Bounds from closed walks for the mass-imbalanced Hubbard model on a chain with four-rings, hexagons and six sites per cell at n = 1

Spin-½ electrons move on an infinite one-dimensional lattice with sites A, B, C, D, E and F in each cell. Each cell's bonds, with the far end's cell offset in brackets, are of three types:
  α: A–D, A–E, C–D, C–E, with t↑ = 1, t↓ = 0.5
  β: D–D(1), E–E(1), with t↑ = 1, t↓ = 0.5
  γ: C–F, B–A(1), with t↑ = 0.5, t↓ = 0.25
Coordination numbers are 3 for A and C, 1 for B and F, and 4 for D and E.

  H = Σ_bonds [−t↑ T↑_ij − t↓ T↓_ij] + Σ_sites U d_i,

with T↑_ij = c†_i↑ c_j↑ + h.c., T↓_ij = c†_i↓ c_j↓ + h.c., n_i = n_i↑ + n_i↓ and d_i = n_i↑ n_i↓. Here U = 2. There is n = 1 electron per site, with any magnetization, and e is the ground-state energy per site. What do closed walks prove about e and ⟨d⟩?

Bounds are rounded outwards (lower ones down, upper ones up). Gaps come from the printed bounds, as does the percentage after “at least”, which is rounded down.

The Langer–Mattis bound. The lattice is bipartite, so averaging over particle–hole conjugation makes every ⟨n_iσ⟩ = ½. Then b_iσ = (2n_i,−σ − 1)c_iσ has {b, b†} = 1 and ⟨{c, b†}⟩ = 0, so c and b obey Pauli's principle as two orbitals would. Since d = (c†b + b†c)/4 + n_σ/2, H is quadratic in them apart from U/4 per site, and a level ε of the spin-up hopping matrix gives the block [[ε, 1/3], [1/3, 0]] for spin up and 0.5 times that for spin down, with U shared in the ratio of the hoppings. Filling the negative levels gives
  e ≥ 0.5 − avg √(0.5625ε² + 0.25),
where avg is the mean over that matrix's spectrum. The Fermi sea of the mean hopping in a staggered magnetic field ±Δ has ⟨d_i⟩ = ¼ − m_i², m_i being its staggered shift of ⟨n_i↑⟩. With |U|m² ≥ 2Δm − Δ²/|U|,
  e ≤ 0.5 + Δ²/2 − avg √(0.5625ε² + Δ²).

At wave number k the levels solve ε⁶ + (4 cos k)ε⁵ − (2.5 − 2 cos 2k)ε⁴ − (10 cos k)ε³ + (0.0625 − cos 2k)ε² + (2.25 cos k)ε + 0.125 + 0.125 cos 2k = 0. Let w count the walks of j steps to each site, weighted by the product of their t. Then Σw², averaged over the start, is M_2j = avg ε^2j.
  From A (and likewise C), by j:
    1: 1 on D, E; 0.5 on B(−1). Σw² = 2.25.
    2: 2.25 on A; 2 on C; 1 on D(−1), E(−1), D(1), E(1). Σw² = 13.0625.
    3: 6.25 on D, E; 2 on A(−1), C(−1), A(1), C(1); 1.125 on B(−1); 1 on D(−2), E(−2), F, D(2), E(2). Σw² ≈ 100.39.
    4: 13.0625 on A; 13 on C; 11.25 on D(−1), E(−1), D(1), E(1); 2 on A(−2), C(−2), A(2), C(2); 1 on D(−3), E(−3), B(−2), F(−1), B, F(1), D(3), E(3). Σw² ≈ 869.88.
    5: 48.5625 on D, E; 23 on 4 sites; 16.25 on 4 sites; 6.53125 on B(−1); 6.5 on F; 2 on 4 sites; 1 on 8 sites. Σw² ≈ 7997.8.
  From B (and likewise F), by j:
    1: 0.5 on A(1). Σw² = 0.25.
    2: 0.5 on D(1), E(1); 0.25 on B. Σw² = 0.5625.
    3: 1.125 on A(1); 1 on C(1); 0.5 on D, E, D(2), E(2). Σw² = 3.265625.
    4: 3.125 on D(1), E(1); 1 on A, C, A(2), C(2); 0.5625 on B; 0.5 on D(−1), E(−1), F(1), D(3), E(3). Σw² = 6425/256.
    5: 6.53125 on A(1); 6.5 on C(1); 5.625 on D, E, D(2), E(2); 1 on A(−1), C(−1), A(3), C(3); 0.5 on D(−2), E(−2), B(−1), F, B(1), F(2), D(4), E(4). Σw² ≈ 217.47.
  From D (and likewise E), by j:
    1: 1 on D(−1), A, C, D(1). Σw² = 4.
    2: 4 on D; 2 on E; 1 on D(−2), A(−1), C(−1), A(1), C(1), D(2); 0.5 on B(−1), F. Σw² = 26.5.
    3: 7 on D(−1), D(1); 6.25 on A, C; 4 on E(−1), E(1); 1 on D(−3), A(−2), C(−2), A(2), C(2), D(3); 0.5 on B(−2), F(−1), B, F(1). Σw² = 215.125.
    4: 26.5 on D; 20.5 on E; 11.25 on A(−1), C(−1), A(1), C(1); 10 on D(−2), D(2); 6 on E(−2), E(2); 3.125 on B(−1), F; 1 on D(−4), A(−3), C(−3), A(3), C(3), D(4); 0.5 on B(−3), F(−2), B(1), F(2). Σw² ≈ 1927.3.
Carried on to j = 6, this gives M_2 = (2 × 2.25 + 2 × 0.25 + 2 × 4)/6 = 13/6, M_4 = (2 × 13.0625 + 2 × 0.5625 + 2 × 26.5)/6 = 13.375, M_6 = 10201/96, M_8 ≈ 940.75, M_10 ≈ 8783.9 and M_12 ≈ 84428. Numbers marked ≈ are rounded from exact fractions, which the later steps use.

In x = ε², the square root has negative even derivatives and positive odd ones. So Gauss's quadrature overestimates its mean, and Radau's, with an extra node at x = 0, underestimates it.
  One Gauss node, at M_2: e ≥ 0.5 − √(0.5625 × 13/6 + 0.25) ≥ −0.7120.
  One Radau node, at M_4/M_2 = 321/52 with weight M_2²/M_4 = 338/963, and Δ = 0.8: 0.5 + 0.32 − (625/963) × 0.8 − (338/963)√(0.5625 × 321/52 + 0.64) gives e ≤ −0.4109.
More nodes are zeros of the orthogonal polynomials P_(j+1) = εP_j − a_j P_(j−1), with a_j = 13/6, 625/156, 22179/8125, ≈3.1163, ≈2.0248, ≈2.7788. An equation with ≈ has rounded coefficients, and the nodes solve the exact one. Each sum is of weight × square root, and its bound is certified from unrounded values.
  Gauss, to M_6: 2500x² − 22257x + 14786 = 0 at 0.72305 and 8.17975; 0.80640 × 0.81038 + 0.19360 × 2.20252 ≈ 1.07990, so e ≥ −0.5799.
  Radau, to M_8, Δ = 0.73: 29572x² − 355429x + 743783 = 0 at 2.69849 and 9.32061; 0.49640 × 0.73000 + 0.38163 × 1.43206 + 0.12197 × 2.40328 ≈ 1.20202, so e ≤ −0.4355.
  Gauss, to M_10: x³ − 14.044x² + 43.178x − 11.975 ≈ 0 at 0.30742, 4.00160 and 9.73488; 0.64800 × 0.65033 + 0.25452 × 1.58142 + 0.09748 × 2.39288 ≈ 1.05717, so e ≥ −0.5572.
  Radau, to M_12, Δ = 0.71: x³ − 16.823x² + 76.576x − 81.866 ≈ 0 at 1.54575, 5.31809 and 9.95883; 0.42378 × 0.71000 + 0.34006 × 1.17200 + 0.15317 × 1.86963 + 0.08299 × 2.47102 ≈ 1.19088, so e ≤ −0.4388.
Walks of 16 steps give −0.5532 ≤ e ≤ −0.4397, and of 24 steps give −0.5522 ≤ e ≤ −0.4400, and of 32 steps give −0.5520 ≤ e ≤ −0.4400, in <0.1 s. By Radau's rule the lower formula is at most −0.5519.

Anderson's bound instead spreads one cell of H − μN over equivalent terms of an operator h on the sites B0 D0 A1 C1 D1 D2, numbered from 1, and takes its lowest level over all particle numbers. Sites are named by position, so B1 is site B of cell 1. The best weights, at μ = 1, round to
  h = −1.22 T↓_35 − 0.78 T↓_45 − (T↓_25 + T↓_56)/2 − 0.5 T↓_13 − 2.37 T↑_35 − 1.63 T↑_45 − 2(T↑_25 + T↑_56)/2 − T↑_13 + 3.32 d_3 + 0.68 d_4 + 4 d_1 + 4 d_5 − 1.66 n_3 − 0.34 n_4 − 2 n_1 − 2 n_5.
With 0, 1, 2, … electrons the lowest levels are about 0.00, −4.92, −7.31, −9.17, −9.71, −9.773, −9.773, −9.773, −9.71, −9.17, −7.31, −4.92, 0.00. The proved minimum gives e ≥ [−9.7733 + 1 × 6]/6 ≥ −0.6289.
Below, U varies, and the best bounds' gap is relative to |upper bound|.
U | Langer–Mattis | cluster | upper bound | gap
0.5 | −0.7440 | −0.8727 | −0.7133 | 4.3%
1 | −0.6654 | −0.7774 | −0.6027 | 10%
2 | −0.5520 | −0.6289 | −0.4400 | 25%
4 | −0.4083 | −0.4355 | −0.2712 | 51%
8 | −0.2602 | −0.2487 | −0.1471 | 69%
The cluster is better at U = 8. At large U the two formulas tend to −2.4375/|U| and −1.21875/|U|.

At U = 2, a matrix-product state of bond dimension 100 improves the upper bound to −0.4923, so at least 46% of the gap between the two 32-step bounds lies on the upper side. Thus −0.5520 ≤ e ≤ −0.4923. The lower bound comes from walks of 32 steps, by a separate certificate that is not shown. Since e is concave in U with slope ⟨d⟩, the chord to U = 4 gives ⟨d⟩ ≥ (−0.4083 + 0.4923)/2 ≥ 0.042, and that to U = 0.5 gives ⟨d⟩ ≤ (−0.4923 + 0.7440)/1.5 ≤ 0.168. Uncertified, the lower formula's slope is 0.094, and the best trial state has 0.117.